Lehmann's bounds on four ¹A₁ levels of LiH₅⁶⁺ (triangle with its midpoints, R = 1.5 bohr)

Two electrons move in the continuum around fixed nuclei: H(1), H(2) and H(3) form an equilateral triangle of side 2R, and Li, H(4) and H(5) are the midpoints of the sides opposite them, in that order, where R = 1.5. In atomic units Ĥ = h₁ + h₂ + 1/r₁₂, with h = −∇²/2 − 1/r_H(1) − 1/r_H(2) − 1/r_H(3) − 3/r_Li − 1/r_H(4) − 1/r_H(5). Energies omit the nuclear repulsion, 5·1/1.5 + 4·3/1.5 + 2·1/2.598 + 3/2.598 + 3·1/3 ≈ 14.258. The point group is C2v, with H(1) at (0, 0, 1.95), H(2) at (0, 1.50, −0.65), Li at (0, 0, −0.65) and H(4) at (0, −0.75, 0.65) and the others placed by symmetry. In the sector ¹A₁ (totally symmetric), the levels are E₀ ≤ E₁ ≤ …, with each multiplet counted once. Enclose the lowest few together.

Energy bounds are rounded outwards (lower ones and ρ down, upper ones up), and certified gaps are rounded up. Heights above E₀ and their percentages come from the printed bounds.

The states of h below −1.48 are counted by the eigenvalues above 1 of its Birman–Schwinger kernel. Expanding that in 1710 Sturmians, with a bound on the rest, shows that eigenvalue number 29 is at most 0.979, so there are only 28: 12×a₁ + 7×b₂ + 6×b₁ + 3×a₂. Gaussian orbitals |i⟩ approximate those, and 3×b₁ + 6×a₁ + 3×b₂ + a₂ more allow for correlation. Bounds on their residuals prove h ≥ Σ eᵢ|i⟩⟨i| − 1.48(1 − P), where P projects on all 41. These are the main ones used below, with their radius about the centre of charge, their mean inverse distance from each kind of centre (which shows where they sit) and their e:

orbital | √⟨r²⟩ | ⟨1/r_H(1)⟩ | ⟨1/r_H(2)⟩ | ⟨1/r_Li⟩ | ⟨1/r_H(4)⟩ | e
1a₁ | 0.836 | 0.39 | 0.67 | 2.96 | 0.69 | −7.580
2a₁ | 1.21 | 0.69 | 0.54 | 0.91 | 1.11 | −4.758
3a₁ | 1.8 | 0.39 | 0.85 | 0.86 | 0.55 | −3.675
4a₁ | 1.9 | 1.02 | 0.45 | 0.68 | 0.67 | −3.310
5a₁ | 2.0 | 0.46 | 0.56 | 0.70 | 0.52 | −2.774
6a₁ | 2.2 | 0.44 | 0.43 | 0.55 | 0.57 | −2.518
7a₁ | 2.2 | 0.66 | 0.50 | 0.55 | 0.60 | −2.269

Without repulsion a configuration has its bare energy, the sum of its e. A state with an electron outside P is only known to lie above −7.580 − 1.48 = −9.060, a ceiling on every bound from these orbitals. Bazley's projection restores part of the repulsion: by Cauchy–Schwarz, 1/r₁₂ is at least the operator that is (Q r₁₂ Q)⁻¹ on a set Q of configurations and 0 elsewhere, so that replacement lowers every level.

Alone in Q, a configuration is lifted by 1/⟨r₁₂⟩, which is less than its true ⟨1/r₁₂⟩, while the others stay at their bare energies. The lowest few are:

sector | configuration | bare | ⟨r₁₂⟩ | bare + 1/⟨r₁₂⟩ | ⟨1/r₁₂⟩
¹A₁ | (1a₁)² | −7.580 − 7.580 = −15.160 | 0.7408 | −13.81 | 1.85
¹A₁ | 1a₁ 2a₁ | −7.580 − 4.758 = −12.338 | 1.490 | −11.67 | 0.910
¹A₁ | 1a₁ 3a₁ | −7.580 − 3.675 = −11.255 | 1.636 | −10.64 | 0.817
¹A₁ | 1a₁ 4a₁ | −7.580 − 3.310 = −10.890 | 2.023 | −10.40 | 0.704
¹A₁ | 1a₁ 5a₁ | −7.580 − 2.774 = −10.354 | 1.947 | −9.84 | 0.669
¹A₁ | 1a₁ 6a₁ | −7.580 − 2.518 = −10.098 | 2.236 | −9.65 | 0.548
¹A₁ | 1a₁ 7a₁ | −7.580 − 2.269 = −9.849 | 2.374 | −9.43 | 0.552

That projection supplies a ρ ≤ Eₙ. Take the lowest n Ritz functions ψ of K correlated Gaussians, with upper bounds λ and residuals r = (Ĥ − λ)ψ. If their matrix of (Ĥ − x)(Ĥ − ρ) has k negative eigenvalues, then at least k levels lie between x and ρ, so Eₙ₋ₖ > x. That is Lehmann's bound. Even with half its kinetic energy, h is certified to stay above −14. So with T the electrons' kinetic energy and any s > 0, Ĥ + c ≥ (T + s)/2 for c = 28 + s/2. Dividing the product by Ĥ + c gives a weighted bound, in which (ρ + c)μ takes the place of ‖r‖² when x is near λ, for a certified μ ≥ 2⟨r|(T + s)⁻¹|r⟩. For comparison, "one by one" estimates the gap from applying that to single functions from the top down, each taking as its ρ the better of the result for the level above and Bazley's bound on it.

¹A₁ has 18·19/2 (a₁⊗a₁) + 10·11/2 (b₂⊗b₂) + 9·10/2 (b₁⊗b₁) + 4·5/2 (a₂⊗a₂) = 281 configurations. With Q made from the lowest orbitals:

orbitals | size of Q | E₀ ≥ | E₁ ≥ | E₂ ≥ | E₃ ≥ | E₄ ≥
1 | 1 | −13.811 | −12.338 | −11.255 | −10.890 | −10.354
2 | 3 | −13.780 | −11.631 | −11.255 | −10.890 | −10.354
3 | 4 | −13.777 | −11.629 | −11.255 | −10.890 | −10.354
4 | 5 | −13.774 | −11.628 | −11.255 | −10.890 | −10.354
6 | 12 | −13.743 | −11.600 | −10.617 | −10.354 | −10.332
9 | 21 | −13.729 | −11.591 | −10.612 | −10.331 | −10.098
13 | 38 | −13.723 | −11.580 | −10.607 | −10.318 | −9.806
28 | 133 | −13.705 | −11.570 | −10.586 | −10.293 | −9.785
34 | 206 | −13.675 | −11.552 | −10.564 | −10.259 | −9.782
41 | 281 | −13.600 | −11.528 | −10.539 | −10.256 | −9.752

Take n = 4, ρ = −9.752, s = 10 and c = 33. In brackets is each Ritz value's gap to its weighted lower bound, with both rounded outwards:

K | λ₀ | λ₁ | λ₂ | λ₃ | seconds
8 | −13.285 (10.998) | −11.260 (8.629) | −10.247 (5.337) | −9.949 (5.253) | 0.3
16 | −13.420 (2.275) | −11.415 (2.672) | −10.411 (3.483) | −10.108 (2.670) | 0.6
32 | −13.459 (0.139) | −11.470 (0.897) | −10.478 (1.359) | −10.194 (1.297) | 1.7
64 | −13.467 (0.033) | −11.483 (0.108) | −10.495 (0.337) | −10.220 (0.556) | 5.4
128 | −13.4694 (0.0062) | −11.487 (0.020) | −10.500 (0.054) | −10.225 (0.102) | 20
256 | −13.46984 (0.00074) | −11.4878 (0.0031) | −10.501 (0.011) | −10.226 (0.018) | 82

At K = 256, the certified gaps compare with the estimates from the matrix's diagonal alone:

level | ‖r‖²/(ρ − λ) | unweighted gap | μ(ρ + c)/(ρ − λ) | weighted gap | one by one
E₀ | 1.30/3.71784 ≈ 0.35 | 0.36 | 0.000117·23.248/3.71784 ≈ 0.00073 | 0.00074 | 0.0013
E₁ | 1.47/1.7358 ≈ 0.85 | 2.1 | 0.000226·23.248/1.7358 ≈ 0.0030 | 0.0031 | 0.0053
E₂ | 1.51/0.749 ≈ 2.0 | 2.1 | 0.000338·23.248/0.749 ≈ 0.010 | 0.011 | 0.030
E₃ | 1.55/0.474 ≈ 3.3 | 2.2 | 0.000336·23.248/0.474 ≈ 0.016 | 0.018 | 0.016

level | leading configurations (uncertified) | best enclosure | height above E₀
E₀ | (1a₁)² 96% | [−13.47058, −13.46984] | —
E₁ | 1a₁ 2a₁ 93% | [−11.4909, −11.4878] | [1.97894, 1.98278] (±0.097%)
E₂ | 1a₁ 3a₁ 89% | [−10.512, −10.501] | [2.95784, 2.96958] (±0.20%)
E₃ | 1a₁ 4a₁ 86% | [−10.244, −10.226] | [3.22584, 3.24458] (±0.29%)